Ground-state bootstrap of a loop of three Josephson junctions

Superconducting islands 1 and 2 and the ground, 0, are joined by the junctions 1–0 (area 0.5), 1–2 (flux phase π) and 2–0. A junction of the default area, 1, has capacitance C and Josephson energy 15, in units of e²/2C. H = 4nᵀc⁻¹n + V, where c is the capacitance matrix in units of C, nⱼ = −i ∂/∂φⱼ counts Cooper pairs, with no cut-off, and
  V = −7.5 cos φ₁ − 15 cos φ₂ + 15 cos(φ₁ − φ₂).
Bound the ground energy E₀ on both sides.

Bounds, including derived ones, are rounded outwards (lower ones down, upper ones up). Gaps and growth factors come from the printed numbers.

Here c = [1.5, −1; −1, 2], so the charging energy is 4n₁² + 4n₁n₂ + 3n₂². The ground state is invariant under (φ₁, φ₂) → (−φ₁, −φ₂). For an angle θ, write i[H, θ] = 2κm with [θ, m] = i, and V′ = i[m, V]. The stationarity of m sin tθ is the recursion 2κt⟨m cos tθ m⟩ = ⟨V′ sin tθ⟩ − ½κt³⟨cos tθ⟩. For instance, at t = 1:
  θ = φ₁: κ = 4, m = n₁ + 0.5n₂, V′ = 7.5 sin φ₁ + 7.5 sin φ₂ − 7.5 sin(φ₁ − φ₂)
    ⟨m cos θ m⟩ = (15 − 8⟨cos φ₁⟩ − 15⟨cos φ₂⟩ − 15⟨cos 2φ₁⟩ − 15⟨cos(φ₁ + φ₂)⟩ + 15⟨cos(φ₁ − φ₂)⟩ + 15⟨cos(2φ₁ − φ₂)⟩)/32
  θ = φ₁ − φ₂: κ = 3, m = (2n₁ − n₂)/3, V′ = 5 sin φ₁ − 5 sin φ₂ − 15 sin(φ₁ − φ₂)
    ⟨m cos θ m⟩ = (−15 + 5⟨cos φ₁⟩ + 5⟨cos φ₂⟩ − 3⟨cos(φ₁ − φ₂)⟩ − 5⟨cos(2φ₁ − φ₂)⟩ − 5⟨cos(φ₁ − 2φ₂)⟩ + 15⟨cos(2φ₁ − 2φ₂)⟩)/12
  θ = φ₂: κ = 3, m = (2n₁ + 3n₂)/3, V′ = 5 sin φ₁ + 15 sin φ₂ + 5 sin(φ₁ − φ₂)
    ⟨m cos θ m⟩ = (15 − 5⟨cos φ₁⟩ − 3⟨cos φ₂⟩ − 5⟨cos(φ₁ + φ₂)⟩ + 5⟨cos(φ₁ − φ₂)⟩ − 15⟨cos 2φ₂⟩ + 5⟨cos(φ₁ − 2φ₂)⟩)/12

For a real periodic F, H is the local energy ε = (H exp F)/exp F plus a positive form in the operators ∂ⱼ − ∂ⱼF. Take
  F = 0.4 cos φ₁ + 1.3 cos φ₂ − 1.3 cos(φ₁ − φ₂)
  ∂₁F = −0.4 sin φ₁ + 1.3 sin(φ₁ − φ₂)
  ∂₂F = −1.3 sin φ₂ − 1.3 sin(φ₁ − φ₂)
  ε = −5.39 − 4.21 cos φ₁ − 10.06 cos φ₂ + 0.32 cos 2φ₁ + 1.04 cos(φ₁ + φ₂) + 10.06 cos(φ₁ − φ₂) + 2.535 cos 2φ₂ − 1.04 cos(2φ₁ − φ₂) − 1.69 cos(φ₁ − 2φ₂) + 2.535 cos(2φ₁ − 2φ₂)
A sum of squares proves ε ≥ −16.78, so E₀ ≥ −16.78. With more harmonics,
  F = 0.39 cos φ₁ + 1.66 cos φ₂ − 1.66 cos(φ₁ − φ₂) − 0.08 cos 2φ₂ + 0.03 cos(φ₁ − 2φ₂) − 0.08 cos(2φ₁ − 2φ₂)
  ε = −8.6514 − 3.146 cos φ₁ − 7.7292 cos φ₂ + 0.2786 cos 2φ₁ + 1.0292 cos(φ₁ + φ₂) + 7.7292 cos(φ₁ − φ₂) + 3.1734 cos 2φ₂ − 1.0292 cos(2φ₁ − φ₂) − 0.1248 cos(φ₁ + 2φ₂) − 2.266 cos(φ₁ − 2φ₂) − 0.7968 cos 3φ₂ + 3.1734 cos(2φ₁ − 2φ₂) + 0.4648 cos(φ₁ − 3φ₂) + 0.0384 cos 4φ₂ − 0.1248 cos(3φ₁ − 2φ₂) − 0.4648 cos(2φ₁ − 3φ₂) − 0.0192 cos(φ₁ − 4φ₂) + 0.7968 cos(3φ₁ − 3φ₂) + 0.0292 cos(2φ₁ − 4φ₂) − 0.0192 cos(3φ₁ − 4φ₂) + 0.0384 cos(4φ₁ − 4φ₂)
Now ε ≥ −16.27, so E₀ ≥ −16.27.

At level L, an operator O combines products of up to L of V's exponentials, and of up to L − 1 with one nⱼ. Every state has ⟨O†O⟩ ≥ 0, and the ground state is stationary and has ⟨O†[H, O]⟩ ≥ 0 too. The least and greatest ⟨H⟩ that they allow bound E₀, by exactly checked semidefinite duals. The gap is from the lower bound to the best trial energy, relative to the zero-point energy, E₀ − min V ≈ 6.52.

L | operators | lower, from ⟨O†O⟩ alone | lower | upper | gap | seconds
1 | 9 | −16.85 | −16.64 | none | 0.10 | 0.06
2 | 33 | −16.040 | −15.997 | −14.51 | 0.0023 | 0.4
3 | 75 | −15.993 | −15.98233 | −15.86 | 2.4×10⁻⁵ | 4
4 | 135 | −15.9853 | −15.9821771 | −15.925 | 4.1×10⁻⁷ | 44

Trial states give E₀ ≤ −12.89 (a product state) and E₀ ≤ −15.9821744 (all |nⱼ| ≤ 15). With constraints left out at level 2:

restriction | lower | distance from the best trial energy grows by
no exponential multiplies an nⱼ | −16.13 | ×10
⟨O†[H, O]⟩ ≥ 0 only at level 1, stationarity kept | −16.036 | ×3.6
no new operator uses φ₁ | −16.009 | ×1.8
no new operator uses φ₁ − φ₂ | −16.065 | ×5.6
no new operator uses φ₂ | −16.065 | ×5.6

The constraints bound other means too. The last two columns are uncertified.

mean of | certified at level 2, with ⟨H⟩ ≤ the trial energy | an optimum of ⟨O†O⟩ ≥ 0 at level 1 | product state
cos φ₁ | [−0.546, −0.534] | −0.44 | −0.69
cos(φ₁ − φ₂) | [−0.7798, −0.7710] | −0.76 | −0.60
cos φ₂ | [0.7710, 0.7798] | 0.76 | 0.88
n₁² | [0.504, 0.528] | 0.40 | 0.32
n₁n₂ | [−0.609, −0.586] | −0.49 | 0 within 10⁻⁴
n₂² | [1.182, 1.209] | 0.97 | 0.96

The mean of −7.5 cos φ₁ is provably positive, so that term is frustrated. O = 0.5 sin φ₁ − sin φ₂ + sin(φ₁ − φ₂) has zero mean, ⟨O[H, O]⟩ ≤ 5.411 and ⟨O²⟩ ≥ 1.431, so E₁ − E₀ ≤ 3.782 (diagonalization gives 3.372). With a flux phase of 0 on junction 1–2 instead, level 2 and a trial state put E₀ in [−26.9713, −26.9671], lower by at least 10.9. With a flux phase of π/2 on junction 1–2 instead, level 2 and a trial state put E₀ in [−23.2669, −23.2631], lower by at least 7.28.